The size of the ground state of a deep Gaussian cluster potential with Coulomb repulsion, from energies alone

In the continuum in three dimensions, H = −10.4∇² + V(r), in MeV and fm, with V(r) = −120e^(−0.2r²) + 6 erf(0.75r)/r. Without its wavefunction, bound the ground state's kinetic energy ⟨T⟩, ⟨r²⟩, ⟨1/r⟩, the density at the origin, and the polarizability α, defined by the second-order shift −½αF² under a potential Fz. Each gap is relative to the middle of its interval.

Bounds are rounded outwards (lower ones down, upper ones up), and the least transition energy Δ is rounded down. Gaps and other percentages come from the printed numbers.

Validated node counts give −72.403 < E < −72.40299 for the ground state, and put the lowest p level above −46.96317. So every dipole transition costs at least Δ = 25.4398. The Thomas–Reiche–Kuhn sum Σ(Eₙ − E)|⟨n|z|0⟩|² = 10.4 then gives ⟨r²⟩ ≤ 31.2/Δ ≤ 1.2265 and ⟨T⟩ ≥ 3Δ/4 ≥ 19.079 (Bertlmann–Martin).

For any f, the ground-state energy E(δ) of H + δf is concave in δ, with slope ⟨f⟩ at 0. So ⟨f⟩ lies between (E(δ) − E)/δ and (E − E(−δ))/δ, which need only lower bounds on E(±δ) and the upper bound on E. A numerical wavefunction was used to choose the size of δ, but any δ gives valid bounds.

For f = T, which changes the mass:
δ | E(δ) above | lower | E(−δ) above | upper | gap
0.1 | −70.537 | 18.6 | −74.387 | 19.9 | 6.8%
0.02 | −72.02089 | 19.10 | −72.78981 | 19.35 | 1.3%
0.004 | −72.32621 | 19.195 | −72.47998 | 19.248 | 0.28%

For f = r², H − δf is unbounded below, which gives no upper bound:
δ | E(δ) above | lower
2 | −70.0472 | 1.177
0.4 | −71.91773 | 1.2131
0.08 | −72.30533 | 1.2207

For f = 1/r:
δ | E(δ) above | lower | E(−δ) above | upper | gap
2 | −69.8937 | 1.254 | −74.9778 | 1.288 | 2.7%
0.4 | −71.89601 | 1.2674 | −72.91261 | 1.2741 | 0.53%
0.08 | −72.30139 | 1.2700 | −72.50471 | 1.2715 | 0.12%

For f = V′ = −6 erf(0.75r)/r² + 48r e^(−0.2r²) + 9e^(−0.5625r²)/(√π r):
δ | E(δ) above | lower | E(−δ) above | upper | gap
0.05 | −70.67588 | 34.54 | −74.13603 | 34.67 | 0.38%
0.01 | −72.05710 | 34.589 | −72.74914 | 34.615 | 0.075%
0.002 | −72.33380 | 34.595 | −72.47221 | 34.610 | 0.043%

From ⟨T⟩ ≤ 19.248, Heisenberg's inequality gives ⟨r²⟩ ≥ 23.4/⟨T⟩ ≥ 1.2157, and its Coulomb version gives ⟨1/r⟩ ≤ √(⟨T⟩/10.4) ≤ 1.3605. The first is exact for a Gaussian and the second for an exponential. At the uncertified true values, ⟨T⟩ ≈ 19.222, ⟨r²⟩ ≈ 1.2228 and ⟨1/r⟩ ≈ 1.2708, these two inequalities miss by 0.45% and 7.0%, while the sum rule misses ⟨r²⟩ by 0.30% and ⟨T⟩ by 0.74%.

Altogether 1.2207 ≤ ⟨r²⟩ ≤ 1.2265. Since α = 2Σ|⟨n|z|0⟩|²/(Eₙ − E), Cauchy–Schwarz with the sum rule gives α ≥ ⟨r²⟩²/46.8 ≥ 0.03183 (Kirkwood), and replacing each denominator by Δ gives α ≤ 2⟨r²⟩/(3Δ) ≤ 0.03215. By Schwinger's identity, |ψ(0)|² = ⟨V′⟩/(41.6π) is between 0.26470 and 0.26483.

The same steps for other parameters, each with its own small δ:
- V = −60e^(−0.2r²) + 6 erf(0.75r)/r has Δ = 15.72 and 11.79 ≤ ⟨T⟩ ≤ 12.07, so 1.938 ≤ ⟨r²⟩ ≤ 1.985, which miss the uncertified 1.9655 by 1.4% and 0.99%. Concavity gives ⟨r²⟩ ≥ 1.960, so 0.0820 ≤ α ≤ 0.0842.